Lower bounds from smaller clusters, for charges (+2, +1, −1, −2) of masses (5, 5, 1, 1) in a plane

Four point charges move in a continuous plane, with H = Σ pᵢ²/2mᵢ + Σᵢ<ⱼ qᵢqⱼ/rᵢⱼ and ħ = 1. Particles 1 to 4 have charges +2, +1, −1, −2 and masses 5, 5, 1, 1. E is the bottom of the spectrum, at zero total momentum. Labels such as 13 name groups of particles. Bound E by splitting H.

Bounds are rounded outwards (lower ones down, upper ones up). Gaps, and percentages of them, come from the printed numbers.

If H is split into pieces, E is at least the sum of their ground energies. An attraction −g/r with kinetic energy νk²/2, where the momentum k is conjugate to the separation, has the ground energy −2g²/ν. An isolated pair has ν = 1/mᵢ + 1/mⱼ:
attracting pairs | g | ν | energy alone
13 | 2 | 1.2 | −20/3
14 | 4 | 1.2 | −80/3
23 | 1 | 1.2 | −5/3
24 | 2 | 1.2 | −20/3

Drop the repulsions (12, 34) and divide each particle's kinetic energy equally among its attractions. Rounded down, the pairs get ν₁₃ = ν₁₄ = ν₂₃ = ν₂₄ = 0.6, so E ≥ −2[2 × 4/0.6 + 16/0.6 + 1/0.6] ≥ −83.334. Better, particle 1 gives all to 14; 2 gives all to 24; 3 gives 0.67 to 13 and 0.33 to 23; 4 gives 0.73 to 14 and 0.27 to 24. Then ν₁₃ = 0.67; ν₁₄ = 0.93; ν₂₃ = 0.33; ν₂₄ = 0.47, and E ≥ −2[4/0.67 + 16/0.93 + 1/0.33 + 4/0.47] ≥ −69.431.

At zero total momentum p₁ can be eliminated, and any combination Σcₙpₙ with cⱼ − cᵢ = 1 (and c₁ = 0) is conjugate to the separation of i and j. A semidefinite program picks
k₁₃ = 0.174p₂ + p₃ + 0.07p₄, ν₁₃ = 0.883
k₁₄ = 0.325p₂ + 0.19p₃ + p₄, ν₁₄ = 1.073
k₂₃ = −0.259p₂ + 0.741p₃ − 0.045p₄, ν₂₃ = 0.466
k₂₄ = −0.579p₂ − 0.176p₃ + 0.421p₄, ν₂₄ = 0.679
To three decimals, Σνk² is 0.399p₂² + 1.199p₃² + 1.199p₄² + 0.399p₂·p₃ + 0.399p₂·p₄ + 0.4p₃·p₄, and twice the kinetic energy is 0.4p₂² + 1.2p₃² + 1.2p₄² + 0.4p₂·p₃ + 0.4p₂·p₄ + 0.4p₃·p₄. Unrounded, the latter minus the former is positive semidefinite. So E ≥ −2[4/0.883 + 16/1.073 + 1/0.466 + 4/0.679] ≥ −54.957.

A triple can also keep part of a repulsion. Each takes a positive part of the kinetic form, which fixes its three ν (rounded here, with their shares of the isolated values; the rest of each is spent in triples that lack that pair). Its energy is at least inf (hφ)/φ for its Hamiltonian h and any φ > 0 (Barta). Here log φ is a polynomial of 255 terms in compactified distances, and Bernstein expansions verify the infimum. With optimized shares:
134: potential −1.84/r₁₃ − 1.44/r₁₄ + 1.82/r₃₄, with ν₁₃ = 0.7501 (63%), ν₁₄ = 0.4123 (34%), ν₃₄ = 0.6733 (34%). Its pair 14 alone would have −10.06, and the triple is above −10.4494.
234: potential −0.56/r₂₃ − 0.14/r₂₄ + 0.18/r₃₄, with ν₂₃ = 0.4460 (37%), ν₂₄ = 0.1043 (8.7%), ν₃₄ = 0.1380 (6.9%). Its pair 23 alone would have −1.406, and the triple is above −1.4343.
123: potential −0.16/r₁₃ − 0.44/r₂₃ + 0.08/r₁₂, with ν₁₃ = 0.2711 (23%), ν₂₃ = 0.4028 (34%), ν₁₂ = 0.0210 (5.3%). Its pair 23 alone would have −0.9613, and the triple is above −1.2596, by a smaller φ of 107 terms.
124: potential −2.56/r₁₄ − 1.86/r₂₄ + 1.92/r₁₂, with ν₁₄ = 0.7871 (66%), ν₂₄ = 0.9062 (76%), ν₁₂ = 0.1446 (36%). Its pair 14 alone would have −16.65, and the triple is above −17.1369.
So E ≥ −10.4494 − 1.4343 − 1.2596 − 17.1369 ≥ −30.281.

From above, 200 correlated Gaussians give E ≤ −28.684, in ball arithmetic. Relative to that energy:
pieces | E ≥ | gap | seconds
pairs, equal shares | −83.334 | 191% | –
pairs, tuned shares | −69.431 | 142% | –
pairs, mixed momenta | −54.957 | 92% | 0.04
triples | −30.281 | 5.6% | 210
Thus −30.281 ≤ E ≤ −28.684, from the row for triples. Triples close 94% of the gap that pairs leave.

The rest is uncertified. The triples' own trial energies add up to −30.002, so up to about 17% of their gap comes from bounding them, and the rest from the splitting. With the repulsions dropped, the best triples would give about −52.4. In the Gaussian state the repulsion is 5.54 (12) and 4.82 (34), or 39% of the pairs' gap of 26.273. Each triple's mean in that state exceeds its bound. The last column is the loss, relative to |E|, of the best splitting without that triple and its copies.
triple | mean | excess, over all copies | loss without it
134 | −9.7496 | 0.6998 | 19%
234 | −1.1464 | 0.2879 | under 0.5%
123 | −1.0415 | 0.2181 | under 0.5%
124 | −16.7466 | 0.3903 | 39%

The relaxations' optimal ⟨1/r⟩, beside the Gaussian state's:
pairs | coupling | pairs' optimum | triples' optimum | Gaussians
12 | +2 | dropped | 3.3 | 2.77
13 | −2 | 9.06 | 4.0 | 2.87
14 | −4 | 14.9 | 12 | 13.0
23 | −1 | 8.58 | 4.6 | 3.46
24 | −2 | 11.8 | 4.7 | 3.35
34 | +2 | dropped | 2.4 | 2.41